Spin-polarized electrons in the n = 2 Landau level at ν = 2/7 with Rytova–Keldysh repulsion: bounds in the thermodynamic limit

Spin-polarized electrons are restricted to the n = 2 Landau level of the infinite plane, at filling ν = 2/7. In units of the magnetic length ℓ and e²/ℓ, the potential's Fourier transform is 2πf(q)/q with f = 1/(1 + 5 q), the level's form factor is F(q) exp(−q²/4) with F = 1 − q² + (1/8) q⁴, and a uniform background cancels the q = 0 term. Bound e, the least energy per particle of a translation-invariant state.

Bounds are rounded outwards (lower ones down, upper ones up). Gaps come from the printed numbers.

A full level has the exchange energy −X, with X = ½∫ f F² exp(−q²/2) dq ≈ 0.131734 (rounded up), and uniform Hartree–Fock has e₀ = −νX ≈ −0.03764. Fourier components b_G of the local filling add Σ b_G² U(G)/(2ν), where U is the direct minus the exchange potential. These periodic states (the crystals are triangular), averaged over translations, bound e from above. Each shows its first shells with |b_G| > 0.002, with U at the unrounded G, and r collects the other shells and the rounding.
Stripes of wave number 1, G ≈ 1.00, 2.00, 3.00: e₀ + (7/4)·[2·0.249²·(−0.237) + 2·0.155²·(−0.214) + 2·0.046²·(−0.199) + r] ≤ −0.113, with r ≈ −0.003.
Electron crystal, G ≈ 1.44, 2.49, 2.88: e₀ + (7/4)·[6·0.170²·(−0.222) + 6·0.060²·(−0.209) + 6·0.036²·(−0.202) + r] ≤ −0.116, with r ≈ −0.0002.
Two-electron bubbles, G ≈ 1.02, 1.76, 2.04: e₀ + (7/4)·[6·0.163²·(−0.237) + 6·0.029²·(−0.215) + 6·0.004²·(−0.213) + r] ≤ −0.11946, with r ≈ −0.00787.
Three-electron bubbles, G ≈ 0.83, 1.44, 1.66: e₀ + (7/4)·[6·0.162²·(−0.221) + 6·0.024²·(−0.222) + 6·0.009²·(−0.216) + r] ≤ −0.114, with r ≈ −0.008.

The pair projector on relative angular momentum m has the Fourier transform 4π L_m(q²) exp(−q²/2), with Laguerre's L_m. A positive-definite interaction costs at least its Hartree energy less its self-energy, which for that projector is ν − (−1)^m per particle. Pairs with even m don't occur, so their energies can be changed freely, and the others can be lowered. So add any pair energies w_m with w_m ≤ 0 for odd m and P(q) = f F² + 2q Σ w_m L_m(q²) ≥ 0 for q ≥ 0. Then e ≥ −X − (5/7) Σ_even w_m + (9/7) Σ_odd w_m.
With w₀, …, w₆ = −0.006, 0, −0.0029, −0.002, −0.0041, −0.0012, 0, Σ w_m L_m(x) = −0.0162 + 0.0342 x − 0.0455 x²/2! + 0.0304 x³/3! − 0.0101 x⁴/4! + 0.0012 x⁵/5!, at x = q². An exact root count shows P ≥ 0, with local minima of 2.5×10⁻⁵ at q ≈ 1.09, 0.0021 at q ≈ 2.39 and 0.10 at q ≈ 3.68. So e ≥ −0.131734 + (−5/7)·(−0.013) + (9/7)·(−0.0032) ≥ −0.12657.

The table gives nearly the best such bound, with w_m to six places, as more m are used, so its rows are separate certificates that can beat the more coarsely rounded working above. It also describes the dual optimum (uncertified): the rings where P = 0, which carry all its structure factor, and its pairs per particle in each channel, which would be 4/7 without correlations.
m ≤ | e ≥ | gap | first rings, q | pairs, m = 1, 3, … | time
0 | −0.13174 | 15% | – | – | 20 ms
2 | −0.13174 | 15% | – | – | 60 ms
4 | −0.13174 | 15% | – | – | 60 ms
6 | −0.12644 | 8.5% | 1.09, 2.40, 3.72 | 0.53, 0, 0 | 0.2 s
8 | −0.12574 | 7.7% | 1.12, 2.29, 3.41 | 0.45, 0, 0, 0 | 0.2 s
12 | −0.12573 | 7.7% | 1.11, 2.29, 3.40 | 0.46, 0, 0, 0 | 0.2 s
20 | −0.12571 | 7.6% | 1.10, 2.27, 3.34 | 0.48, 0, 0, 0 | 0.3 s
32 | −0.12570 | 7.6% | 1.10, 2.26, 3.27 | 0.48, 0, 0, 0.05 | 0.8 s
So −0.12570 ≤ e ≤ −0.11946, with the lower bound from the row m ≤ 32, whose own certificate isn't printed. Gaps are shares of e₀ − (−0.11946) = 0.08182, and include the trial state's error.

Other fillings, with m ≤ 20:
ν | e ≥ | e ≤ | best state tried
1/6 | −0.12241 | −0.11691 | electron crystal
1/4 | −0.12482 | −0.11820 | two-electron bubbles
1/3 | −0.12670 | −0.12002 | two-electron bubbles
2/5 | −0.12791 | −0.12070 | three-electron bubbles
1/2 | −0.12878 | −0.12185 | three-electron bubbles